Temple's bound for He₂H₃⁶⁺ as a piece of the face-centred cubic lattice

Nuclei 1–5, of charges 2, 1, 1, 1, 2, are fixed at (0,0,0), (1,1,0), (1,2,1), (2,2,2) and (3,3,2), in units of 0.6/√2. An electron in ℝ³, at distances r₁, …, r₅ from them, has H = −½Δ − 2/r₁ − 1/r₂ − 1/r₃ − 1/r₄ − 2/r₅ in atomic units. We enclose its ground energy E from a trial function's mean ⟨H⟩ and variance σ².

Bounds are rounded outwards (lower ones down, upper ones up), and gaps come from the printed numbers. Each basis's ⟨H⟩ and Eckart's numerator are rounded up, and ρ and Eckart's denominator down.

The point group C₂ makes the sites within {1,5} and {2,4} equivalent. The distances, which the sums use unrounded, are
site | to 1 | to 2 | to 3 | to 4 | to 5 | others' charge/distance, summed | ⟨H⟩ in its 1s orbital
1 | 0 | 0.6 | 1.04 | 1.47 | 1.99 | 4.31 | −5.93
2 | 0.6 | 0 | 0.6 | 1.04 | 1.47 | 7.32 | −4.99
3 | 1.04 | 0.6 | 0 | 0.6 | 1.04 | 7.18 | −5.09

The ground state has no node, so the group leaves it unchanged, and all trial functions below are invariant too. If ρ is at most the next level of that symmetry, then ⟨(H−E)(H−ρ)⟩ ≥ 0, so E ≥ ⟨H⟩ − σ²/(ρ − ⟨H⟩) once ⟨H⟩ < ρ. Birman–Schwinger with N Sturmian shells on each of the 5 sites and a bounded tail certifies these floors under the first three such levels:
N | lowest | second | third | time
2 | −7.98 | −5.73 | −4.32 | 50 ms
4 | −7.27 | −4.41 | −3.80 | 60 ms
6 | −7.20 | −4.19 | −3.75 | 0.2 s
8 | −7.19 | −4.14 | −3.74 | 0.6 s
11 | −7.177 | −4.120 | −3.730 | 5.2 s
So take ρ = −4.12.

As a first trial function u, add up
8e^(−2.5rᵢ²) + 7e^(−15rᵢ²) for i = 1,5;
e^(−0.5rᵢ²) + 10e^(−2.5rᵢ²) + 4e^(−15rᵢ²) for i = 2,4;
e^(−0.5r₃²) + 10e^(−2.5r₃²) + 4e^(−15r₃²).
With T = −½Δ and V = T − H, normalized u has ⟨T⟩ = 2.36, ⟨V⟩ = 9.48, ‖Tu‖² = 15.65, 2⟨Tu,Vu⟩ = 64.95 and ⟨V²⟩ = 103.39. So ⟨H⟩ is in [−7.12, −7.11] and σ² = ‖Hu‖² − ⟨H⟩² ≈ 15.65 − 64.95 + 103.39 − 50.68, from unrounded integrals, is at most 3.42, which gives E ≥ −7.12 − 3.42/2.99 ≥ −8.27.

Now give each site Gaussians with exponents 0.12×2.5ʲ, j = 0–31 for s, 1–10 for p, 1–6 for d and 2–4 for f, and keep their combinations of that symmetry; the interval integrals take 15 s. Temple uses the Ritz vector, and Lehmann's bound is Temple's maximized over the basis, which grows in j or in angular momentum, whichever gives the smaller σ². The split is the percentage of σ² within 0.05 of a site, from 0.05 to 0.5, and beyond 0.5 (uncertified).
basis | size | ⟨H⟩ | σ² ≤ | split | Temple | Lehmann | its gap/(−E)
s, j≤3 | 12 | −6.988 | 5.13 | 34/53/13 | −8.78 | −8.28 | 18%
s, j≤6 | 21 | −7.136 | 2.69 | 76/20/4 | −8.03 | −7.70 | 7.9%
s, j≤10 | 33 | −7.139 | 0.777 | 57/32/11 | −7.40 | −7.36 | 3.1%
s, j≤15 | 48 | −7.139 | 0.384 | 13/64/23 | −7.27 | −7.26 | 1.7%
sp, j≤15 | 118 | −7.1711 | 0.0538 | 85/11/4 | −7.189 | −7.186 | 0.21%
sp, j≤20 | 133 | −7.17113 | 0.0131 | 37/44/19 | −7.1755 | −7.1752 | 0.057%
spd, j≤20 | 211 | −7.17143 | 0.00496 | 93/4/3 | −7.1731 | −7.1730 | 0.022%
spd, j≤25 | 226 | −7.171430 | 0.000805 | 61/22/17 | −7.17170 | −7.17168 | 0.0035%
spd, j≤31 | 244 | −7.171430 | 0.000364 | 12/50/38 | −7.17155 | −7.17154 | 0.0015%
spdf, j≤31 | 295 | −7.1714349 | 0.000214 | 23/61/16 | −7.171506 | −7.171497 | 0.00087%
In the last row Temple's bound is 0.000214/3.05 ≈ 7.0×10⁻⁵ under ⟨H⟩, and beats the Sturmian floor −7.177.

Raising the top exponent from 1.1×10⁷ to 1.1×10⁹ divides σ² by 6.2 and lifts Temple's bound by 0.0014, while the unrounded ⟨H⟩ moves by less than 10⁻⁹. A missing cusp costs variance in proportion to (charge × ψ)² at the site. The best ψ has |ψ| = 0.87 at {1,5}, |ψ| = 0.88 at {2,4} and |ψ| = 0.93 at {3}, which, counting every site, predicts shares of 72%, 18% and 10% (rounded to total 100%); within 0.05 of the sites, the row spd, j≤20 has 72%, 18% and 10%. In the row s, j≤6, Lehmann's vector cuts Temple's error, measured from −7.1714349, 1.6-fold although only 83% of it is the wanted state; 14% is the last row's second Ritz state, at −4.11.

Leaving out some of the 295 functions moves the two unrounded bounds as follows:
left out | ⟨H⟩ rises by | Lehmann falls by
j>10 | 1.5×10⁻⁵ | 0.085
exponents up to 0.3 | 1.7×10⁻⁶ | 4.8×10⁻⁶
p | 0.00029 | 0.0062
d | 0.00012 | 0.0015
f | 4.8×10⁻⁶ | 3.9×10⁻⁵
those on {1,5} | 0.032 | 0.032
those on {2,4} | 0.0089 | 0.17
those on {3} | 0.0042 | 0.012

With ρ = −5.73 from N = 2, Temple's last gap would be 0.00015 in place of 7.0×10⁻⁵. Ignoring symmetry, ρ couldn't exceed the first excited level, about −6.01 (uncertified), which would widen the gap at least 2.6-fold. Lehmann's method with two levels under ρ = −3.73 gives E ≥ −7.171490. Its floor for the second level of this symmetry, with the second Ritz value, puts that level in [−4.10578, −4.10540], which is [3.06565, 3.06609] above E. By Eckart's inequality, at most (⟨H⟩ − E)/(ρ − E) ≤ 5.6×10⁻⁵/3.05 ≤ 1.9×10⁻⁵ of the last Ritz vector's squared norm lies outside the true state. Altogether −7.17149 ≤ E ≤ −7.1714349.